Barta's bound for the Heisenberg model on an 18-site fragment of the honeycomb lattice

For 18 spins 1/2, H = Σ Sᵢ·Sⱼ over 20 bonds: 1–2, 1–4, 2–5, 3–6, 4–8, 5–6, 5–9, 6–10, 7–11, 8–9, 8–12, 9–13, 10–11, 10–14, 11–15, 12–16, 13–14, 13–17, 14–18, 16–17. Bound the lowest energy E with total Sᶻ = 1, and the step from E to the lowest energy with Sᶻ = 2.

Bounds are rounded outwards (lower ones down, upper ones up) unless marked “about”. Errors and the step's range come from the printed bounds.

Rotating the sublattice {2,4,6,9,11,12,14,17} by π about z (Marshall) makes every exchange element −1/2, so E ≥ min Hψ/ψ for any ψ > 0 on the 43,758 configurations with 8 spins down. By Lieb–Mattis the ground state has spin (10 − 8)/2 = 1, so E is its energy. If a counts antiparallel bonds, ψ = 1 has Hψ/ψ = 5 − a. As a is at most 20 and averages 20×2×8×10/(18×17) = 1600/153, −15 ≤ E ≤ −5.457.

Take ψ = tᵃ with t = 1.35. Exchanging an antiparallel bond's spins adds −½t^(the change in a) to the diagonal energy. The worst configuration at each a:
a | configurations | down spins of the worst | Hψ/ψ
20 | 1 | {2,4,6,9,11,12,14,17} | −5 − ½(8t⁻² + 4t⁻³ + 8t⁻⁴) ≥ −9.212
18 | 20 | {1,3,5,8,11,13,14,16} | −4 − ½(3 + t⁻¹ + 9t⁻² + 3t⁻³ + 2t⁻⁴) ≥ −9.251
17 | 64 | {2,4,6,8,11,13,14,16} | −3.5 − ½(4 + 3t⁻¹ + 8t⁻² + 2t⁻⁴) ≥ −9.107
16 | 280 | {2,4,5,6,11,12,14,17} | −3 − ½(t⁴ + 2 + 3t⁻¹ + 8t⁻² + 2t⁻⁴) ≥ −9.268
15 | 898 | {2,4,6,7,12,13,14,15} | −2.5 − ½(t² + t + 5 + 3t⁻¹ + 5t⁻²) ≥ −9.070
14 | 2091 | {1,3,8,9,11,13,14,16} | −2 − ½(t⁴ + t² + t + 3 + 2t⁻¹ + 6t⁻²) ≥ −9.134
13 | 4272 | {1,2,3,8,11,12,13,14} | −1.5 − ½(t³ + 2t² + t + 5 + t⁻¹ + 3t⁻²) ≥ −8.922
12 | 6219 | {1,3,8,9,11,12,13,14} | −1 − ½(t⁴ + t³ + 2t² + t + 3 + 4t⁻²) ≥ −8.986
11 | 7630 | {1,2,8,10…14} | −0.5 − ½(t⁴ + t³ + 2t² + t + 5 + t⁻¹) ≥ −8.759
10 | 7781 | {1,8…14} | −½(2t⁴ + t³ + 2t² + t + 3 + t⁻²) ≥ −8.824
9 | 6336 | {2,5,6,7,10,12,14,16} | 0.5 − ½(t⁴ + t³ + 5t² + 2) ≥ −7.948
8 | 4515 | {1,2,5,6,10,12,14,16} | 1 − ½(2t⁴ + t³ + 4t² + 1) ≥ −7.697
7 | 2398 | {1,3,4,6,10,13,14,17} | 1.5 − ½(3t⁴ + t³ + 3t²) ≥ −7.447
6 | 881 | {2,5,7,9,11,13,15,17} | 2 − ½(4t⁴ + 2t²) ≥ −6.466
5 | 308 | {3,6,10,12,13,14,16,17} | 2.5 − ½(3t⁴ + t³ + t²) ≥ −4.624
4 | 57 | {1,2,3,5,6,10,14,18} | 3 − ½(3t⁴ + t²) ≥ −2.894
3 | 6 | {1…6,8,9} | 3.5 − ½(2t⁴ + t³) ≥ −1.052
2 | 1 | {3,6,7,10,11,14,15,18} | 4 − ½(2t⁴) ≥ 0.678
So E ≥ −9.268. Raising t worsens the row a = 14, and lowering it a = 16. Numerically, those values of a hold 14% and 18% of the true state's weight.

For comparison, H is the sum of the stars of 2 and 3 bonds around {2,4,6,9,11,12,14,17}, with the minima −(2 + 2)/4 and −(3 + 2)/4, so E ≥ −4×1 − 4×1.25 = −9.

The eigenvector certifies −8.10320 ≤ E ≤ −8.10319. Barta's and Rayleigh's bounds, each optimized, with parameters counted after symmetry and errors relative to that upper end:
  tᵃ (1 parameter): −9.268 (14%) and −7.583 (6.4%)
  a factor per bond and site (21 parameters, 0.4 s): −8.695 (7.3%) and −7.813 (3.6%)
  + pairs at distance 2 (38 parameters, 0.8 s): −8.614 (6.3%) and −7.979 (1.5%)
  + all pairs (76 parameters, 5 s): −8.411 (3.8%) and −8.055 (0.59%)
Rayleigh's best t is about 1.577, and at its unrounded value Barta's bound is about −13.5.

With 7 spins down, such functions give [−8.031, −7.671]. So by them alone the step lies between −8.031 + 8.055 = 0.024 and −7.671 + 8.411 = 0.74. That sector's eigenvector certifies [−7.70170, −7.70169], and the two eigenvectors narrow the difference to [0.40149, 0.40151].